Laser alignment of bromochloroamine at 30 GW/cm²

Treat bromochloroamine (SMILES ClNBr) as a rigid rotor with polarizabilities 10.46, 6.38 and 5.76 Å³ along its principal axes of inertia a, b and c (B3LYP/def2-TZVPPD), in a linearly polarized, nonresonant laser. With no angular momentum about the polarization, a state is a function of the polarization's direction n = (x, y, z) in that frame. In GHz, with L = −i n×∇ on the unit sphere, rounded rotational constants, a coupling of 0.3163 per Å³·GW/cm² and an isotropic shift dropped,

H = 32.7 L_x² + 2.17 L_y² + 2.05 L_z² − 44.6x² − 5.9y².

Ignoring nuclear spin, bound the ground level E, the distance δ to the lowest level that is odd under n → −n, and the alignment ⟨x²⟩. All claims are about this model, not about experiment.

Bounds, including derived ones, are rounded outwards (lower ones down, upper ones up). Percentages come from the printed numbers.

Write X = x², Y = y² and Z = z², so that X + Y + Z = 1. Since ‖(iL_x − w·yz)ψ‖² ≥ 0, L_x² ≥ w(Z − Y) − w²YZ for any real w, and cyclically for the other axes. The choices w = (−0.05, 3.87, −3.82) give

32.7 L_x² ≥ −1.635(Z − Y) − 0.08175YZ,
2.17 L_y² ≥ 8.3979(X − Z) − 32.499873ZX,
2.05 L_z² ≥ −7.831(Y − X) − 29.91442XY,

so H ≥ U ≈ −28.371X − 12.096Y − 10.033Z − 0.082YZ − 32.5ZX − 29.914XY. A quadratic on a triangle is lowest at a corner, or at a stationary point of an edge or of the inside. The corners give −28.371, −12.096 and −10.033, and the stationary points −29.914 at (0.782, 0, 0.218) and −29.926 at (0.772, 0.228, 0). Hence E ≥ −29.93, where the potential alone gives −44.6.

The table shows what each square is worth, with the other w's optimized again. If the w's add to zero, U is the local energy of the exponential of a quadratic form, as in Barta's method. Slack is the distance to the best upper bound below, −28.19296375, relative to the zero-point energy 16.4.

choice | bound | slack
all three free | −29.93 | 11%
sum zero: (−0.05, 3.9, −3.85) | −29.93 | 11%
without 32.7 L_x² | −29.94 | 11%
without 2.17 L_y² | −33.92 | 35%
without 2.05 L_z² | −33.68 | 33%

Here the third free parameter gains almost nothing over Barta's form.

From above, |x|³ has ⟨x²⟩ = 7/9 and energy 4.22·9/5 − 44.6·7/9 − 5.9/9, so E ≤ −27.74, too high by 2.8% of the zero-point energy. To converge, keep the spherical harmonics of one parity up to degree J (Ritz's upper bound), and among the rest replace the potential by −44.6. That lowers H and leaves only degree J + 2 coupled, while higher degrees lie above 2.05(J + 4)(J + 5) − 44.6.

J (even, odd) | E | odd level | δ | time
0, 1 | [−39, −16] | [−32.7, −23.7] | [−17, 16] | 10 ms
2, 3 | [−29.1, −27.1] | [−28.16, −27.83] | [−1.1, 1.3] | 10 ms
4, 5 | [−28.202, −28.164] | [−28.0535, −28.0498] | [0.110, 0.153] | 10 ms
6, 7 | [−28.19300, −28.19274] | [−28.052856, −28.052839] | [0.13988, 0.14017] | 20 ms
8, 9 | [−28.19296449, −28.19296375] | [−28.052854031, −28.052853996] | [0.140109, 0.140111] | 20 ms

This passes the three squares at J = 2. Without the laser δ would be 4.22, so it is now 0.033 of that. E is concave in the coefficient 44.6 of −x², with slope −⟨x²⟩. It is at least −27.88657 at 44.2 and −28.4999 at 45, and at most −28.19296 midway. So (−27.88657 + 28.19296)/0.4 ≤ ⟨x²⟩ ≤ (−28.19296 + 28.4999)/0.4, and the a axis of bromochloroamine has 0.7659 ≤ ⟨x²⟩ ≤ 0.7674. The last Ritz state has means (0.767, 0.117, 0.116) for (X, Y, Z), uncertified.

Gaps and ratios use the printed bounds unless stated. Intermediate decimals and uncertified values are each rounded from full precision.